Ground state of a quantum graph with one independent loop and ten Dirichlet ends

The wires are AB, BC, BD, CE, DG, EF, EH, GJ, GN, HI, HK, JL, LM, MN, AO, AO, CO, DO, FO, FO, JO, LO, MO, NO of length 1. On each, the Hamiltonian is −d²/dx². At an end marked O, ψ = 0. At the vertices A to N, ψ is continuous and its outgoing slopes add up to zero. Bound the lowest level λ₁.

Bounds are rounded outwards (lower ones down, upper ones up), and the tabulated energies are rounded up. Gaps come from the printed bounds.

The total length is 24, and cutting EH, HI or HK would isolate a part from O, so rearrangement onto an interval with one free end gives λ₁ ≥ π²/2304 ≥ 0.00428.

The torsion function w solves −w″ = 1. Its vertex values, named after the vertices, obey Σ(own − neighbour's)/ℓ = Σℓ/2, summed over a vertex's wires, of lengths ℓ:

6A − 2B = 3
−2A + 6B − 2C − 2D = 3
−2B + 6C − 2E = 3
−2B + 6D − 2G = 3
−2C + 6E − 2F − 2H = 3
−2E + 6F = 3
−2D + 6G − 2J − 2N = 3
−2E + 6H − 2I − 2K = 3
−2H + 2I = 1
−2G + 6J − 2L = 3
−2H + 2K = 1
−2J + 6L − 2M = 3
−2L + 6M − 2N = 3
−2G − 2M + 6N = 3

So (A, B, C, D, E, F, G, H, I, J, K, L, M, N) = (144, 276, 297, 231, 459, 205, 261, 719, 771, 198, 771, 177, 177, 198)/104.

wire | ℓ | w, with x from the first end | maximum | ∫w | ∫w²
AB | 1 | 18/13 + 23x/13 − x²/2 | 69/26 at B | 82/39 | 4.56
BC | 1 | 69/26 + 73x/104 − x²/2 | 2.900 at x = 73/104 | 2.838 | 8.06
BD | 1 | 69/26 + 7x/104 − x²/2 | 2.656 at x = 7/104 | 121/48 | 6.37
CE | 1 | 297/104 + 107x/52 − x²/2 | 4.413 at E | 145/39 | 14.03
DG | 1 | 231/104 + 41x/52 − x²/2 | 2.532 at x = 41/52 | 2.449 | 6.00
EF | 1 | 459/104 − 101x/52 − x²/2 | 4.413 at E | 3.276 | 11.23
EH | 1 | 459/104 + 3x − x²/2 | 6.913 at H | 5.747 | 33.55
GJ | 1 | 261/104 − 11x/104 − x²/2 | 2.510 at G | 2.290 | 5.28
GN | 1 | 261/104 − 11x/104 − x²/2 | 2.510 at G | 2.290 | 5.28
HI | 1 | 719/104 + x − x²/2 | 7.413 at I | 7.247 | 52.54
HK | 1 | 719/104 + x − x²/2 | 7.413 at K | 7.247 | 52.54
JL | 1 | 99/52 + 31x/104 − x²/2 | 1.948 at x = 31/104 | 1.886 | 3.56
LM | 1 | 177/104 + x/2 − x²/2 | 1.827 at x = 1/2 | 1.785 | 3.19
MN | 1 | 177/104 + 73x/104 − x²/2 | 1.948 at x = 73/104 | 1.886 | 3.56
AO | 1 | 18/13 − 23x/26 − x²/2 | 18/13 at A | 0.776 | 0.76
AO | 1 | 18/13 − 23x/26 − x²/2 | 18/13 at A | 0.776 | 0.76
CO | 1 | 297/104 − 245x/104 − x²/2 | 2.856 at C | 1.511 | 2.96
DO | 1 | 231/104 − 179x/104 − x²/2 | 2.221 at D | 1.194 | 1.84
FO | 1 | 205/104 − 153x/104 − x²/2 | 1.971 at F | 1.069 | 1.47
FO | 1 | 205/104 − 153x/104 − x²/2 | 1.971 at F | 1.069 | 1.47
JO | 1 | 99/52 − 73x/52 − x²/2 | 1.904 at J | 1.035 | 1.38
LO | 1 | 177/104 − 125x/104 − x²/2 | 1.702 at L | 0.934 | 1.12
MO | 1 | 177/104 − 125x/104 − x²/2 | 1.702 at M | 0.934 | 1.12
NO | 1 | 99/52 − 73x/52 − x²/2 | 1.904 at N | 1.035 | 1.38

For a positive function, the least value of −w″/w is a lower bound (Barta), so λ₁ ≥ 1/max w ≥ 0.1348. As a trial state, w gives λ₁ ≤ ∫w/∫w² ≈ 57.62/224.0, at most 0.2573.

Grounding one more vertex (ψ = 0 there) gives a lowest level of at most λ₂. The new torsion function peaks at 7.255 for A, 27/4 for B, 57/10 for C, 43/6 for D, 3 for E, 6.189 for F, 168/23 for G, 2.4214 for H, 2.663 for I, 7.375 for J, 2.663 for K, 7.396 for L, 7.396 for M and 7.375 for N. With H grounded it has A = 385/318, B = 113/53, C = 1858/1113, D = 748/371, E = 1021/742, F = 1067/1113, G = 1793/742, I = 1/2, J = 1385/742, K = 1/2, L = 1249/742, M = 1249/742, N = 1385/742 and peaks on DG, so Barta gives λ₂ ≥ 0.412.

The energy of w is 57.62/224.0 ≈ 0.25723, and its variance is 24/224.0 − 0.25723² ≈ 0.04098. Temple's bound is 0.25723 − 0.04098/(0.412 − 0.25723), which leaves nothing. Each further step solves −v″ = w and replaces w by v. The table gives its energy and variance, and Temple's bound both with λ₂ ≥ 0.412 and with λ₂ ≥ 0.561, which an exact count of levels proves.

step | upper | variance | lower, with 0.412 | with 0.561 | smaller gap/upper | time so far
1 | 0.2573 | 0.04098 | no bound | 0.1223 | 52% | <1 ms
2 | 0.1941 | 0.00325 | 0.1791 | 0.1852 | 4.6% | 3 ms
3 | 0.18643 | 0.000358 | 0.18484 | 0.18547 | 0.51% | 7 ms
4 | 0.18559 | 3.9×10⁻⁵ | 0.18541 | 0.18548 | 0.059% | 10 ms